The magnetization curve of a spin-(½, 3/2, ½) Heisenberg strip with three sites, two triangles and two squares per cell

Each cell n ∈ ℤ has spins aₙ, bₙ and cₙ of lengths ½, 3/2 and ½ (ħ = 1), and

H = H₀ − h Sᶻ_total, with H₀ = Σₙ [0.25 aₙ·bₙ + aₙ·cₙ + aₙ·aₙ₊₁ + bₙ·cₙ + bₙ·bₙ₊₁ + cₙ·aₙ₊₁].

Bound M, the ground state's Sᶻ per cell, for h ≥ 0.

Bounds on energies, M and h are rounded outwards (lower ones down, upper ones up). Widths come from the printed bounds.

Let e(h) be the ground-state energy per cell. At h = 4.8, the translates of

K = 0.12 a₁·b₁ + 0.13 a₂·b₂ + a₁·c₁ + a₁·a₂ + b₁·c₁ + b₁·b₂ + c₁·a₂ − 1.22 aᶻ₁ − 3.58 aᶻ₂ − 2.72 bᶻ₁ − 2.08 bᶻ₂ − 4.8 cᶻ₁

add up to H. The lowest sectors of K begin at −9.048 for total Sᶻ = 3/2 (20 states), −9.1231 for 5/2 (12), −9.097 for 7/2 (5) and −8.0625 for 9/2 (1). So e(4.8) ≥ −9.124.

Below, L ≤ e comes in the same way from clusters of up to nine spins, with optimized weights. These are separate certificates, which are not printed, and L(4.8) = −8.972 improves on the bound from K. A matrix-product state with ⟨H₀⟩ ≤ ε and magnetization m (both rounded safely) gives e ≤ U = ε − hm, rounded up. Reversing all spins shows that M ≥ 0 for h > 0. A ground state at h is a trial state at h′, so (h′ − h)M ≤ U(h) − L(h′), and the best h′ on each side gives the last column. A cluster certificate proves M = 2.5 for h > 6.813.

h | ε | m | U | L | proved M
0 | −4.3175 | 0 | −4.3175 | −4.527 | within ±0.40
0.6 | −4.2572 | 0.1858 | −4.3686 | −4.591 | 0 to 0.62
1.2 | −4.0431 | 0.4226 | −4.5502 | −4.787 | 0.01 to 0.87
1.8 | −3.6704 | 0.6708 | −4.8778 | −5.106 | 0.23 to 1.11
2.4 | −3.1265 | 0.9295 | −5.3573 | −5.584 | 0.47 to 1.37
3 | −2.3726 | 1.2084 | −5.9978 | −6.202 | 0.74 to 1.59
3.6 | −1.5259 | 1.4659 | −6.8031 | −6.999 | 1.01 to 1.81
4.2 | −0.7418 | 1.6674 | −7.7448 | −7.902 | 1.28 to 1.94
4.8 | 0.0579 | 1.8453 | −8.7995 | −8.972 | 1.50 to 2.12
5.4 | 0.9274 | 2.0158 | −9.9579 | −10.072 | 1.71 to 2.24
6 | 1.8904 | 2.1847 | −11.2178 | −11.334 | 1.90 to 2.37
6.6 | 3.0288 | 2.3651 | −12.5808 | −12.634 | 2.09 to 2.47
7.2 | 3.9375 | 2.5 | −14.0625 | −14.0625 | 2.5

The trial magnetization rises at every step of this grid until it saturates.

At h = 3.6, the rows 2.4 and 4.8 give (−5.584 + 6.8031)/1.2 ≤ M ≤ (−6.8031 + 8.972)/1.2. That interval depends on the cluster (a run of sites in the order a₁, b₁, c₁, a₂, …) as follows. The row a₁…b₂ beats the −9.124 of K on the same cluster, because K has simple weights in place of the optimal ones.

best of up to three clusters of each length, by the sum of both L | L(2.4) | L(4.8) | M(3.6) | width, as a part of saturation | time
a₁…b₂ | −6.047 | −9.12 | 0.63 to 1.94 | 52% | 0.1 s
a₁…c₂ | −6.028 | −9.118 | 0.64 to 1.93 | 52% | 0.2 s
b₁…b₃ | −5.638 | −8.982 | 0.97 to 1.82 | 34% | 0.5 s
a₁…b₃ | −5.588 | −8.981 | 1.01 to 1.82 | 32% | 1 s
first table (up to 9 spins) | −5.584 | −8.972 | 1.01 to 1.81 | 32% | 3 s

The rounded table can't prove an exactly flat plateau, but it limits how wide one can be. A state of magnetization M has ⟨H₀⟩ ≥ L + hM for every row of the first table. To be a ground state it must lie at or below every trial energy, which is possible only between the fields listed here for chosen values of M.

M | ⟨H₀⟩ ≥ | lowest h | highest h
1/2 | −4.187 | (−4.187 + 4.3175)/0.5 ≥ 0.26 | (−3.1265 + 4.187)/(0.9295 − 0.5) ≤ 2.47
3/2 | −1.599 | (−1.599 + 3.1265)/(1.5 − 0.9295) ≥ 2.67 | (0.0579 + 1.599)/(1.8453 − 1.5) ≤ 4.80